Three protons and five neutrons in the 0d5/2 shell with pairing and a quadrupole force: bounds on the lowest T = 1 level

Three protons and five neutrons occupy one j = 5/2 orbit, a finite basis of 12 states, as in the simplest model of ²⁴Na on a ¹⁶O core. In MeV,
H = −5 n₀ − 0.66 n₁ − 0.1 n₂ + 0.41 n₃ + 0.5 n₄ − 0.36 n₅,
where n_J counts the pairs of angular momentum J = 0, …, 5 (isospin 1 for even J, 0 for odd). The pair energies are those of a quadrupole–quadrupole attraction, rounded, with a further 4 MeV of attraction for J = 0. Bound E, the lowest of the 13 levels with isospin T = 1 and any total spin I.

Bounds are rounded outwards (lower ones down, upper ones up), and the certificate's collected terms down. Gaps and percentages come from the printed numbers.

⟨H⟩ depends only on the mean n_J ≥ 0, so minimizing it under any conditions that every state obeys bounds E from below. There are 8·7/2 = 28 pairs, so E ≥ 28·(−5) = −140. Written as a sum over pairs, T² fixes Y = n₀ + n₂ + n₄ at T(T + 1)/2 + 3·8·6/8 = 19. These sum rules give −100.94, at n₀ = 19 and n₁ = 9.

The square of the rank-k multipole operator (k = 1, …, 5) can't be negative. Recoupled into pairs, it is G_k = 8 + 2 Σ R_k(J) n_J ≥ 0, with R_k(J) = −6(−1)^J{5/2 5/2 J; 5/2 5/2 k} (a 6j symbol). The isovector one (k ≥ 1) is G′_k = 24 + 2 (Σ_(J even) − 3 Σ_(J odd)) R_k(J) n_J ≥ 0. The four holes form pairs too. In a channel of w = 2J + 1 (singlet) or 3(2J + 1) (triplet) states, reordering the operators counts h_J = n_J + w(1 − 2·8/12) ≥ 0 of them, so n₀ ≥ 1, n₁ ≥ 1, n₂ ≥ 5, n₃ ≥ 7/3, n₄ ≥ 9 and n₅ ≥ 11/3. The SO(5) quasi-spin Casimir gives n₀ = [(8 − v)(10 − v)/4 + t(t + 1) − 2]/6 at seniority v and reduced isospin t. State counting allows (v, t) = (2, 1), (2, 0) and (4, 1), with n₀ = 2, 5/3 and 1, so n₀ ≤ 2.

Of these 17 inequalities the minimum violates nine. Each step imposes the violated one that raises the bound most. Only the closest runners-up are named.
1. Imposing n₀ ≤ 2 gives E ≥ −17.64, at n₀ = 2, n₁ = 9 and n₂ = 17. In its place, G₃ (which was −36) would give −51.08, n₄ ≥ 9 would give −51.44 and G₅ (which was −17) would give −52.65.
2. G₄ = 8 + (42 n₀ − 6 n₁ − 21 n₂ + 19 n₃ − 7 n₄ + n₅)/21 is −53/7 there. Imposing G₄ ≥ 0 gives E ≥ −10.84, at n₀ = 2, n₁ = 66/25, n₂ = 17 and n₃ = 159/25. In its place, n₄ ≥ 9 would give −12.24, G₁ (which was −34) would give −12.89 and n₃ ≥ 7/3 would give −15.15.
3. Imposing n₄ ≥ 9 gives E ≥ −10.83, at n₀ = 2, n₁ = 192/25, n₂ = 8, n₃ = 33/25 and n₄ = 9. In its place, G₁ (which was −27) would give −10.83.
4. Imposing n₃ ≥ 7/3 gives E ≥ −9.75, at n₀ = 2, n₁ = 20/3, n₂ = 8, n₃ = 7/3 and n₄ = 9. In its place, G′₂ (which was −6.4) would give −9.77.
5. G₁ = 8 − (70 n₀ + 62 n₁ + 46 n₂ + 22 n₃ − 10 n₄ − 50 n₅)/35 is −17.2 there. Imposing G₁ ≥ 0 gives E ≥ −8.13, at n₀ = 2, n₁ = 9/7, n₂ = 8, n₃ = 7/3, n₄ = 9 and n₅ = 113/21. In its place, G′₅ (which was −16) would give −8.60.
Now all 17 hold, and G₄ is no longer tight. For a certificate, subtract the conditions with rounded multipliers, collect terms, and give all 28 pairs the lowest coefficient:
H ≥ H − 4.836 (2 − n₀) − 0.45 h₄ − 0.9629 h₃ − 0.09375 G₁ − 0.5171 (Y − 19)
≥ 5.6996 − 0.4936 n₀ − 0.4940 n₁ − 0.4939 n₂ − 0.4940 n₃ − 0.4939 n₄ − 0.4940 n₅
≥ 5.6996 − 28·0.4940 ≥ −8.14. The unrounded certificate, which isn't printed, proves the stronger −8.13.
Leaving out one group at a time, the linear program falls to −12.54 without seniority, to −9.79 without the hole pairs and to −8.60 without the odd-rank G_k, and can spare the G′_k or the even-rank G_k.

Trial states in this sector bound E from above. The best T = 1 vector in 16 determinants (20 ms), with n_J ≈ 1.99, 1.42, 5.92, 2.64, 11.10, 4.93, gives E ≤ −6.60. The best vector's excess of 1.54 MeV over −8.14 comes from the certificate's terms (multiplier times value in the unrounded state), led by 0.45·2.10 for h₄ (61%), 0.9629·0.309 for h₃ (19%), 0.09375·2.29 for G₁ (14%) and 4.836·0.0147 for (2 − n₀) (5%). The other 1% is rounding and smaller terms.

For O of the form a†a†a† (T1) or a†a†a (T2), the three-body terms of O†O + OO† ≥ 0 cancel, which leaves 25 matrix conditions on the n_J, of size ≤ 6. Step 5 violates four, above all T2 at rank 5/2 and isospin 1/2. That one implies −128 n₀ + 293 n₁ − 61 n₂ + 80 n₃ + 36 n₄ − 46 n₅ ≥ 0, where step 5 has −104, and this cut alone gives −7.96. With all 25, a minimum (uncertified) has n_J ≈ 2.00, 1.60, 7.37, 2.33, 9.63, 5.07.
conditions | E ≥ | gap | time
sum rules | −100.94 | 2347% | <1 ms
linear program | −8.13 | 38% | 1 ms
+ T1 | −8.13 | 38% | 20 ms
+ T2 | −7.85 | 31% | 50 ms
Gaps to the upper bound are shares of the 4.02 MeV of binding below −2.58, the mean energy of all T = 1 states. So −7.85 ≤ E ≤ −6.60 MeV, with the lower bound from the T2 row, whose own certificate isn't printed.

With three protons, other numbers of neutrons and the least isospin that each allows, the two lower bounds and the upper one are:
neutrons | levels | linear program | + T1, T2 | E ≤
3 | 19 | −10.26 | −8.53 | −7.35
4 | 24 | −12.50 | −12.00 | −10.63
5 | 13 | −8.13 | −7.85 | −6.60
6 | 3 | −6.08 | −6.08 | −5.70
The second difference E(4) + E(6) − 2E(5) is therefore between −4.88 and −0.63 MeV. So E(5) lies above the mean of its neighbours.